The best shape of cluster for the spinless t–V model on the Laves graph at n = 1/4

Spinless fermions move on an infinite three-dimensional lattice with sites A, B, C and D in each cell. Each cell's bonds, with the far end's cell offset in brackets, are A–B, A–C, A–D, B–C(1,0,0), C–D(0,1,0), D–B(0,0,1). Each site has three bonds.

  H = Σ_bonds [−t T_ij + V n_i n_j],

with T_ij = c†_i c_j + h.c. and n_i = c†_i c_i. Here t = 1 and V = 2. There are n = 1/4 fermions per site, or 1 per cell, and e is the ground-state energy per site.

Which of these clusters of eight sites gives the highest lower bound on e? Sites are named by position, so B100 is site B of cell (1,0,0).
  (a) A000 B000 C000 D000 B001 A101 C101 D111
  (b) A000 B000 C000 D000 A001 B001 D010 C101
  (c) A000 B000 C000 D000 B001 D010 B011 C111
  (d) A000 B000 C000 D000 B001 D010 B011 C101
  (e) A000 B000 C000 D000 B001 D010 B011 C100
  (f) A000 B000 C000 A010 B010 D010 C100 D110
  (g) A000 B000 A100 B100 C100 A110 D110 B111
  (h) A000 B000 A100 C100 A110 D110 A111 B111
  (i) B010 C100 A110 B110 C110 D110 B111 D120

Bounds are rounded outwards (lower ones down, upper ones up). Gaps come from the printed numbers.

Averaging a ground state over the lattice's symmetries keeps its energy and gives equivalent terms equal means. All sites are equivalent. So if a cluster operator h has the same total coefficient, for each type of term, as one cell of H − μ Σ n_i, then 4e − μ = ⟨h⟩, which is at least the lowest level λ of h over all sectors of particle number. Each bound has its own best μ, and a cluster's means refer to a mixture of the lowest states of h with the right density. A cell has six bonds, so with the sites numbered as listed, equal weights are:
cluster | bonds | shape | weight of a bond | of a site
(a) | 12 13 14 45 57 67 78 | tree | 6/7 | 1/2
(b) | 12 13 14 37 46 56 68 | tree | 6/7 | 1/2
(c) | 12 13 14 36 45 67 78 | tree | 6/7 | 1/2
(d) | 12 13 14 36 45 58 67 | tree | 6/7 | 1/2
(e) | 12 13 14 28 36 45 67 | tree | 6/7 | 1/2
(f) | 12 13 27 36 45 46 78 | path | 6/7 | 1/2
(g) | 12 25 34 35 57 67 78 | tree | 6/7 | 1/2
(h) | 12 24 34 46 56 68 78 | tree | 6/7 | 1/2
(i) | 15 26 34 35 36 58 67 | tree | 6/7 | 1/2

Upper bounds come from trial states. Uncorrelated sites, filled at random, have energy 0.1875. A Hartree–Fock state with about equal densities on all sites gives e ≤ −0.4852. Separate rods holding 5/6 of the bonds, in matrix-product states of bond dimension 50, give e ≤ −0.4414. A gap is the distance from a lower bound to −0.4852, relative to the energy 0.1875 + 0.4852 = 0.6727 gained over the uncorrelated sites.

Each bound is at its best μ. N lists the particle numbers in one optimal mixture, with uncertified probabilities.
cluster | equal weights | optimized weights | gap | N | seconds
(a) | −0.7566 | −0.6553 | 25% | 2 | 0.1
(b) | −0.7342 | −0.6334 | 22% | 1 (0.05), 2 (0.90), 3 (0.05) | 0.2
(c) | −0.7226 | −0.6360 | 22% | 1 (0.096), 2 (0.817), 3 (0.079), 4 (0.008) | 0.2
(d) | −0.7035 | −0.6348 | 22% | 1 (0.095), 2 (0.810), 3 (0.095) | 0.1
(e) | −0.6839 | −0.6185 | 20% | 1 (0.36), 2 (0.28), 3 (0.36) | 0.2
(f) | −0.7162 | −0.6758 | 28% | 2 | 0.2
(g) | −0.6652 | −0.6021 | 17% | 1 (0.25), 2 (0.50), 3 (0.25) | 0.1
(h) | −0.6948 | −0.6134 | 19% | 2 | 0.2
(i) | −0.7143 | −0.6000 | 17% | 1 (0.106), 2 (0.788), 3 (0.106) | 0.1

Cluster (i) is best after optimization, while with equal weights (g) is best. Reweighting helps (i) most, by 0.1143.

The weights of (f), at μ = −1.74, round to
  h = −2.6(T_12 + T_36)/2 − 1.53 T_13 − 1.52(T_27 + T_46)/2 − 0.35(T_45 + T_78)/2 + 4.85(n_1 n_2 + n_3 n_6)/2 + 2.78 n_1 n_3 + 2.88(n_2 n_7 + n_4 n_6)/2 + 1.49(n_4 n_5 + n_7 n_8)/2 + 3.55(n_1 + n_3)/2 + 2.5(n_2 + n_6)/2 + 0.96(n_4 + n_7)/2 − 0.05(n_5 + n_8)/2.
With 0, 1, 2, … fermions the lowest levels are about 0.00, −0.81, −0.963, −0.944, −0.43, 1.20, 4.37, 10.00, 18.96. The proved minimum gives e ≥ [−0.9631 − 1.74]/4 ≥ −0.6758.

The weights of (g), at μ = −1.29, round to
  h = −1.04(T_12 + T_34)/2 − 2.25(T_25 + T_35)/2 − 1.95 T_57 − 0.76(T_67 + T_78)/2 + 1.77(n_1 n_2 + n_3 n_4)/2 + 4.29(n_2 n_5 + n_3 n_5)/2 + 1.35 n_5 n_7 + 4.59(n_6 n_7 + n_7 n_8)/2 + 0.45(n_1 + n_4)/2 + 1.16(n_2 + n_3)/2 + 2.35 n_5 − 0.09(n_6 + n_8)/2 + 1.29 n_7.
The levels are about 0.00, −1.118, −1.118, −1.118, −0.91, 0.04, 2.39, 7.30, 17.16. The proved minimum gives e ≥ [−1.1185 − 1.29]/4 ≥ −0.6022. A separate certificate, not shown, has less rounded coefficients, and its own minimum over all particle numbers gives −0.6021.

For (i), at μ = −1.26, h is the sum over rows of the coefficient times the average of the operators.
operators | equal share | mean at equal shares (uncertified) | optimized coefficient, rounded
T_ij, total −6:
  T_15, T_26, T_58, T_67 | 4/7 | 0.61 | −1.59
  T_34 | 1/7 | 0.20 | −0.56
  T_35, T_36 | 2/7 | 0.42 | −3.85
n_i n_j, total 12:
  n_1 n_5, n_2 n_6, n_5 n_8, n_6 n_7 | 4/7 | 0.001 | 7.75
  n_3 n_4 | 1/7 | 0.00 | 1.5
  n_3 n_5, n_3 n_6 | 2/7 | 0.03 | 2.75
n_i, total 5.04:
  n_1, n_2, n_7, n_8 | 1/2 | 0.21 | 0.05
  n_3 | 1/8 | 0.20 | 2.57
  n_4 | 1/8 | 0.05 | −0.27
  n_5, n_6 | 1/4 | 0.46 | 2.69
The levels are about 0.00, −1.141, −1.140, −1.138, −0.90, −0.64, 1.52, 7.57, 17.04. The proved minimum gives e ≥ [−1.1409 − 1.26]/4 ≥ −0.6003. A separate certificate with less rounded coefficients gives −0.6000. Equal weights let ⟨n_5⟩ exceed ⟨n_4⟩ by 0.41, and the optimum brings both to about 0.25.

The gap 0.1148 of (i) splits among the terms of H by the difference of their uncertified means:
term | coefficient per site | mean in the bound | in the best trial state | part of the gap
T_ij | −1.5 | 0.4195 | 0.3773 | 0.063
n_i n_j | 3 | 0.0097 | 0.0269 | 0.052

Two shapes can share H, each adding its own λ. Pairing (i) with (a), (b), (c), (d), (e), (f), (g) or (h) gains nothing at this precision.

Result: −0.6000 ≤ e ≤ −0.4852, a gap of 17%. The lower bound comes from the separate certificate for cluster (i).

With V set to zero, the optimized bounds become (a) −0.6793, (b) −0.6629, (c) −0.6635, (d) −0.6629, (e) −0.6496, (f) −0.6930, (g) −0.6393, (h) −0.6496 and (i) −0.6393, so now (g) and (i) tie for best.